Moment bounds for ions of spin 1/2 and 1 bridged by a radical ligand

The cluster has six orbitals and four electrons, with model parameters in eV:
- ion A: orbitals d₁ and d₂ at ε = −4, with d₁ raised by 0.5; U = 8, J = 1
- ligand L: orbital π at ε = −0.5; U = 3
- ion B: orbitals d₁, d₂ and d₃ at ε = −9, with d₁ raised by 0.5; U = 8, J = 1
Each atom has Σ εᵢnᵢ + U Σ nᵢ↑nᵢ↓, plus Kanamori's (U − 5J/2)nᵢnⱼ − 2J Sᵢ·Sⱼ + J(c†ᵢ↑c†ᵢ↓cⱼ↓cⱼ↑ + h.c.) for each pair of its orbitals. The hopping −t Σσ (c†ᵢσ cⱼσ + h.c.) has t = 0.3 for A(d₁)–L(π) and B(d₁)–L(π).

E(S) is this finite model's lowest energy with total spin S, measured from −17.5 eV, the rounded minimum without hopping. Do high-degree operators on single atoms or bilinears between atoms give the better lower bound?

Bounds are rounded outwards (lower ones down, upper ones up). Gaps and percentages come from the printed numbers, and those marked ≤ are rounded up.

Writing n(s) for n electrons with spin s, the interacting atoms have these lowest energies at and near their fillings:
- A: 0(0) at 0; 1(1/2) at −4; 2(0) at −0.618; 2(1) at −2.5
- L: 0(0) at 0; 1(1/2) at −0.5; 2(0) at 2
- B: 1(1/2) at −9; 2(0) at −11; 2(1) at −13; 3(1/2) at −8.618; 3(3/2) at −11.5

Without hopping, a lowest state has 1(1/2) on A, 1(1/2) on L and 2(1) on B, at −4 − 0.5 − 13. With it, numerical eigenvectors give E(0) ≤ −0.06144, E(1) ≤ −0.07688 and E(2) ≤ −0.08627. For certified lower bounds we minimize ⟨H⟩ over symmetric moments that make ⟨X†Y⟩ positive semidefinite for X and Y in one list for the whole cluster, in a state annihilated by Σnᵢ − 4, by the total Sᶻ − S and S⁺, and by operators that lead to an impossible sector. The list always has 1, c, c† and the bilinears within each atom.

One route adds the bilinears between atoms, which gives the D, Q and G conditions. The other makes each interacting atom's density matrix positive, and adds the spin-½ parts of its cubic operators c†cc and quintic ones c†c†ccc, with adjoints, in which just one orbital, a hopping one, appears an odd number of times. For example, with A's orbitals numbered in order, the commutator of c₁↑ with that atom's energy is −3.5c₁↑ + 8n₁↓c₁↑ + 5n₂↑c₁↑ + 6n₂↓c₁↑ − S⁻₂c₁↓ + c†₁↓c₂↓c₂↑. Spin dressing adds Sᶻc↑ + S⁻c↓, with an ion's spin and another atom's hopping electron.

constraints | moments for each S | seconds | E(0) ≥ | E(1) ≥ | E(2) ≥ | gap/|E(1)|
atomic density matrices | 68, 129, 129 | 0.3 | −0.361 | −0.361 | −0.08632 | 370%
those + cubic | 110, 213, 213 | 0.4 | −0.0685 | −0.0956 | −0.08632 | 24%
those + cubic + quintic | 248, 489, 489 | 3.0 | −0.0625 | −0.0875 | −0.08628 | 14%
DQG | 79, 170, 170 | 0.4 | −0.06145 | −0.07758 | −0.08628 | 0.91%
DQG + atomic density matrices | 101, 213, 213 | 0.5 | −0.06145 | −0.07689 | −0.08628 | ≤0.02%
both routes | 263, 537, 537 | 3.4 | −0.06145 | −0.07689 | −0.08628 | ≤0.02%
both + spin dressing | 333, 698, 698 | 4.9 | −0.06145 | −0.07689 | −0.08628 | ≤0.02%

For the triplet, which hopping takes down to −0.0769 eV, the atomic route leaves 15 times the gap that DQG does. The trial states put the triplet 9.39 meV above the quintet, and the table proves at least 9.38 meV. These are some uncertified optimal moments for S = 1, each rounded on its own, where a hop is Σσ (c†c + h.c.).

mean of | first row | with cubic | DQG | last row | trial state, symmetrized
electrons in A(d₁) | 0.360 | 0.032 | 0.017 | 0.016 | 0.016
electrons in A(d₂) | 0.640 | 0.991 | 0.999 | 1.000 | 1.000
electrons in L(π) | 1.000 | 0.954 | 0.965 | 0.966 | 0.966
electrons in B(d₁) | 0.360 | 0.032 | 0.020 | 0.017 | 0.017
electrons in B(d₂) | 0.820 | 0.995 | 1.000 | 1.000 | 1.000
spin squared on A | 0.750 | 0.779 | 0.767 | 0.767 | 0.767
spin squared on B | 2.000 | 2.040 | 2.032 | 2.029 | 2.029
hop A(d₁)–L(π) | 1.200 | 0.329 | 0.237 | 0.243 | 0.243
hop L(π)–B(d₁) | 1.200 | 0.326 | 0.263 | 0.253 | 0.253
spin product of A and B | −0.156 | −0.272 | −1.001 | −0.995 | −0.995

Scaling every hopping changes the comparison as follows, leaving out S = 2 (within 1 meV throughout) and rows with a trial energy above −0.005 eV.

S | factor | E(S) ≤ | with cubic | gap | DQG | gap
0 | 0.5 | −0.015648 | −0.01624 | 3.8% | −0.015649 | ≤0.01%
0 | 2 | −0.23024 | −0.2973 | 29% | −0.23025 | ≤0.01%
0 | 4 | −0.7695 | −1.207 | 57% | −0.8065 | 4.8%
1 | 0.5 | −0.01973 | −0.0231 | 17% | −0.01993 | 1.0%
1 | 2 | −0.2815 | −0.385 | 37% | −0.2838 | 0.82%
1 | 4 | −0.8988 | −1.331 | 48% | −0.9152 | 1.8%